One electron on the bare nuclei of C₄H₇N (SMILES C#CC(C)N)

The 12 nuclei of C₄H₇N are fixed by this idealized Z-matrix, in bohr and degrees:
C1
C2 C1 2.25
C3 C2 2.8 C1 180
C4 C3 2.9 C2 111
N5 C3 2.75 C2 109 C4 120
H6 C1 2 C2 180
H7 C3 2.05 C2 110 C4 −120
H8 C4 2.05 C3 111 C2 −60
H9 C4 2.05 C3 111 C2 180
H10 C4 2.05 C3 112 C2 60
H11 N5 1.95 C3 109 C2 55
H12 N5 1.95 C3 109 C2 −60
One nonrelativistic electron in ℝ³ has H = −½Δ − Σ Zᵢ/rᵢ in atomic units. We enclose the deepest levels of this ion, C₄H₇N³⁷⁺.

Bounds are rounded outwards (lower ones down, upper ones up). Percentages come from the printed numbers.

Near a nucleus Z, the other 11 attract by Φ + U₁ + U₂ + …, where the multipole Uₗ has the angular mean square (Mₗrˡ)²/(2l+1), so M₁ is the field. Its 1s level should be near e = −Z²/2 − Φ. Distances are shown rounded, but all sums use them unrounded.
C1: Φ = 6/2.25 + 6/5.05 + 6/6.66 + 7/6.49 + 1/2 + 1/6.07 + 1/6.82 + 1/8.58 + 1/6.85 + 1/6.43 + 1/6.53 ≈ 7.217, so e ≈ −25.217. The fields, 1.2 from C2, 0.25 from H6, 0.24 from C3, 0.17 from N5 and 7 more, combine to M₁ = 1.56; M₂ = 0.745 and M₃ = 0.186.
C2: Φ = 6/2.25 + 6/2.8 + 6/4.70 + 7/4.52 + 1/4.25 + 1/3.996 + 1/5.20 + 1/6.48 + 1/5.22 + 1/4.82 + 1/4.90 ≈ 9.071, so e ≈ −27.071. The fields, 1.2 from C1, 0.77 from C3, 0.34 from N5, 0.27 from C4 and 7 more, combine to M₁ = 0.292; M₂ = 0.897 and M₃ = 0.137.
C3: Φ = 6/5.05 + 6/2.8 + 6/2.9 + 7/2.75 + 1/7.05 + 1/2.05 + 2×1/4.11 + 1/4.13 + 2×1/3.85 ≈ 9.823, so e ≈ −27.823. The fields, 0.93 from N5, 0.77 from C2, 0.71 from C4, 0.24 from H7 and 7 more, combine to M₁ = 0.771; M₂ = 0.211 and M₃ = 0.284.
C4: Φ = 6/6.66 + 6/4.70 + 6/2.9 + 7/4.60 + 1/8.53 + 1/4.05 + 3×1/2.05 + 1/6.30 + 1/4.98 ≈ 7.956, so e ≈ −25.956. The fields, 0.71 from C3, 0.33 from N5, 0.27 from C2, 0.24 from H8 and 7 more, combine to M₁ = 1.18; M₂ = 0.236 and M₃ = 0.193.
N5: Φ = 6/6.49 + 6/4.52 + 6/2.75 + 6/4.60 + 1/8.36 + 1/3.94 + 1/6.39 + 1/5.09 + 1/5.12 + 2×1/1.95 ≈ 7.686, so e ≈ −32.186. The fields, 0.79 from C3, 0.29 from C2, 0.28 from C4, 0.26 from H11 and 7 more, combine to M₁ = 1.39; M₂ = 0.291 and M₃ = 0.189.

Cutting space into disjoint balls and their exterior, with Neumann conditions, lowers every level. For a nucleus alone in a ball of radius d, the slopes of hydrogen's regular s and p solutions at Zd give floors, in units of Z²: N (d = 0.8) has its first two levels above −0.503×49 and −0.181×49; C (d = 0.9) has its first two levels above −0.504×36 and −0.183×36; H (d = 0.6) has no level under −2.557. In C3's ball the others attract by at most Σ Z/(distance − 0.9) ≈ 6/4.15 + 6/1.9 + 6/2 + 7/1.85 + 1/6.15 + 1/1.15 + 2×1/3.21 + 1/3.23 + 2×1/2.95, which rounds up to 14.1. The exterior's potential is harmonic, so it is lowest on some ball's surface. For each ball, here are that attraction, the floors under its first two levels, and the floor under the potential on its surface.
ball | others | first | second | surface
C1 | 10.2 | −28.4 | −16.8 | −16.9
C2 | 12.9 | −31.1 | −19.5 | −19.6
C3 | 14.1 | −32.3 | −20.7 | −20.8
C4 | 11.1 | −29.3 | −17.7 | −17.8
N5 | 10.2 | −34.9 | −19.1 | −19.0
H7 (the worst H) | 12.2 | −14.8 | – | −13.9
So at most 5 levels lie under ρ = −20.8, set by C3's surface, and the ground energy is at least −34.9, against −722 for the united atom.

With that count, Temple's lower bound lies about σ²/(−20.8 − e) under the energy of a trial function with variance σ². A plain 1s has σ² ≈ M₁²/Z² + 9M₂²/2Z⁴ + 45M₃²/Z⁶. The factor 1 + Σ Uₗ(1/(lZ²) + r/((l+1)Z)), over l ≤ L, cancels those multipoles and gains about 9M₁²/4Z⁴ + 15M₂²/2Z⁶ + 525M₃²/8Z⁸.
C1: σ² ≈ 1.56²/36 + 0.745²/288 + 0.186²/1037 ≈ 0.070, and with every remainder bounded it is at most 0.071, costing 0.071/4.42 = 0.016. Polarizing gains 0.0042 + 8.9×10⁻⁵ + 1.4×10⁻⁶, and leaves σ² ≤ 0.0030, 0.00032, 0.00024 for L = 1, 2, 3.
C2: σ² ≈ 0.292²/36 + 0.897²/288 + 0.137²/1037 ≈ 0.0052, and with every remainder bounded it is at most 0.0054, costing 0.0054/6.27 = 0.00086. Polarizing gains 0.00015 + 0.00013 + 7.3×10⁻⁷, and leaves σ² ≤ 0.0030, 4.4×10⁻⁵, 2.7×10⁻⁵ for L = 1, 2, 3.
C3: σ² ≈ 0.771²/36 + 0.211²/288 + 0.284²/1037 ≈ 0.017, and with every remainder bounded it is at most 0.017, costing 0.017/7.02 = 0.0024. Polarizing gains 0.0010 + 7.2×10⁻⁶ + 3.2×10⁻⁶, and leaves σ² ≤ 0.00024, 0.00011, 1.7×10⁻⁵ for L = 1, 2, 3.
C4: σ² ≈ 1.18²/36 + 0.236²/288 + 0.193²/1037 ≈ 0.039, and with every remainder bounded it is at most 0.040, costing 0.040/5.16 = 0.0078. Polarizing gains 0.0024 + 9.0×10⁻⁶ + 1.5×10⁻⁶, and leaves σ² ≤ 0.00045, 0.00012, 6.8×10⁻⁵ for L = 1, 2, 3.
N5: σ² ≈ 1.39²/49 + 0.291²/534 + 0.189²/2614 ≈ 0.040, and with every remainder bounded it is at most 0.040, costing 0.040/11.4 = 0.0035. Polarizing gains 0.0018 + 5.4×10⁻⁶ + 4.1×10⁻⁷, and leaves σ² ≤ 0.00028, 4.8×10⁻⁵, 3.0×10⁻⁵ for L = 1, 2, 3.

Lehmann's method treats the 5 functions together: if (H−λ)(H−ρ) is negative on the span of m of them, m levels lie between λ and ρ. Terms between sites are bounded by Cauchy–Schwarz. This and Ritz's upper bounds take 0.6 s of interval arithmetic. The table has each level's enclosure without polarization, its widths before rounding as L grows, and the best enclosure.
level | near | L=0 | widths at L=1, 2, 3 | best | width/Φ
1 | N5 | [−32.1896, −32.1860] | 2×10⁻⁵, 4×10⁻⁶, 2×10⁻⁶ | [−32.187849, −32.187846] | 4×10⁻⁵%
2 | C3 | [−27.8253, −27.8228] | 3×10⁻⁵, 2×10⁻⁵, 3×10⁻⁶ | [−27.823917, −27.823913] | 4×10⁻⁵%
3 | C2 | [−27.07190, −27.07104] | 0.0005, 9×10⁻⁶, 6×10⁻⁶ | [−27.071327, −27.071320] | 8×10⁻⁵%
4 | C4 | [−25.9636, −25.9558] | 9×10⁻⁵, 2×10⁻⁵, 1×10⁻⁵ | [−25.95835, −25.95833] | 0.0003%
5 | C1 | [−25.233, −25.216] | 0.0007, 7×10⁻⁵, 6×10⁻⁵ | [−25.22094, −25.22087] | 0.001%

The C levels spread over at least 2.60, from C3 up to C1. To more digits C1's e is in [−25.2165148, −25.2165147], so level 5 lies between 0.00435 and 0.00443 below it. The balls' −34.9 was 8.4% too low.